Periodic minorants for the fluxonium potential 0.25φ² + cos φ

A Josephson junction shunted by an inductor, at half a flux quantum, has H = 4n² + V in units of its charging energy, with V = 0.25φ² + cos φ. Here n = −i d/dφ, and φ runs over the whole line. Bound the two lowest levels, E₀ and E₁.

Bounds, including those on π² and E₁ − E₀, are rounded outwards (lower ones down, upper ones up). Gaps come from the printed numbers.

Replacing the cosine by −1 leaves an oscillator of frequency 2, so E₀ ≥ 0 and E₁ ≥ 2.00. To do better, take a whole number M, put z = cos(φ/M), and keep the first J of the positive terms in φ² = M²[2(1 − z) + (1/3)(1 − z)² + (4/45)(1 − z)³ + …], for |φ| ≤ πM. Neumann cuts at ±πM only lower the levels, so in each parity the lesser of the inner level and the least V outside is a lower bound. With M = 2, V > 8.8 outside, as π² > 9.8, and J = 1 gives V ≥ 2z² − 2z + 1 inside. The inner problem's lowest even and odd states ψ have the sign of a factor G, so μₜ = ∫zᵗGψ dφ are moments of a positive measure (Handy and Bessis). Write (H − E)Gh(z) = GR, with primes for d/dz. Then ∫GRψ dφ = 0 is their recursion.
For E₀, with G = 1 and μ₀ = 1:
  R = (z² − 1)h″ + zh′ + (2z² − 2z + 1 − E)h
  2μₜ₊₂ − 2μₜ₊₁ + [(t² + 1) − E]μₜ − t(t − 1)μₜ₋₂ = 0
  μ₂ = −0.5 + 0.5E + μ₁
  μ₃ = −0.5 + 0.5E + 0.5Eμ₁
  μ₄ = 1.75 − E + 0.25E² − 2.5μ₁ + Eμ₁
At E = 1.12,
  h = −z⁴ − 1000z³ − 400z² + 4880z + 5340
  h′ = −4z³ − 3000z² − 800z + 4880
  h″ = −12z² − 6000z − 800
  R = −2z⁶ − 1998z⁵ + 1184.12z⁴ + 1680z³ − 620z² − 385.6z + 159.2
R is positive for −1 < z < 1. As h > 0 too, the local energy E + R/h exceeds E, and E₀ > 1.12 (Barta).
For E₁, with G = sin(φ/4) and μ₀ = 1:
  R = (z² − 1)h″ + (2z + 1)h′ + (2z² − 2z + 1.25 − E)h
  2μₜ₊₂ − 2μₜ₊₁ + [0.25(4t² + 4t + 5) − E]μₜ + tμₜ₋₁ − t(t − 1)μₜ₋₂ = 0
  μ₂ = −0.625 + 0.5E + μ₁
  μ₃ = −1.125 + 0.5E − 0.625μ₁ + 0.5Eμ₁
  μ₄ = (137 − 104E + 16E² − 336μ₁ + 64Eμ₁)/64
At E = 2.14,
  h = −z⁴ − 10z³ + 2z² + 70z + 73.08
  h′ = −4z³ − 30z² + 4z + 70
  h″ = −12z² − 60z + 4
  R = −2z⁶ − 18z⁵ + 4.89z⁴ + 20.9z³ − 1.62z² − 4.46z + 0.9588
R is positive for −1 < z < 1, with minimum 0.034 at z ≈ 0.301. Also h > 0, so E₁ > 2.14.

The table has the best bounds found for other M and J too, each with an exactly checked h. Diagonalization guides the choice of M, E and the highest moment, and the times leave out the lower orders run first. The gap is from E₀'s lower bound to its best upper bound, which is given below, relative to E₁ − E₀ ≈ 1.31.

M | J | highest moment in either parity | E₀ ≥ | E₁ ≥ | gap | seconds
2 | 1 | 8 | 1.13 | 2.15 | 0.11 | 0.1
2 | 2 | 8 | 1.235 | 2.43 | 0.031 | 0.2
3 | 1 | 12 | 1.220 | 2.42 | 0.042 | 0.2
3 | 3 | 16 | 1.2735 | 2.5800 | 0.0014 | 0.3
4 | 4 | 20 | 1.275298 | 2.58726 | 5.0×10⁻⁵ | 0.5
5 | 8 | 32 | 1.275363300 | 2.58756925 | 1.5×10⁻⁸ | 2

For M = 3 and J = 3 the potential is 3.8z³ + 1.35z² − 9.6z + 5.45. Moments up to z⁴, z⁸, z¹² and z¹⁶ give E₀ ≥ 0.77, 1.261, 1.2734 and 1.2735.

From above, a Gaussian of variance v, and φ times it, have the energies
  1/v + 0.25v + exp(−0.5v)
  3/v + 0.75v + (1 − v) exp(−0.5v)

oscillator states of each parity | v | E₀ ≤ | E₁ ≤
1 | 3 | 1.307 | 2.81
4 | 1.4 | 1.275407 | 2.58769
12 | 1.4 | 1.275363319 | 2.58756937
45 | 0.8 | 1.275363319 | 2.58756937

So the best bounds put the transition energy E₁ − E₀ in [1.312205931, 1.312206070].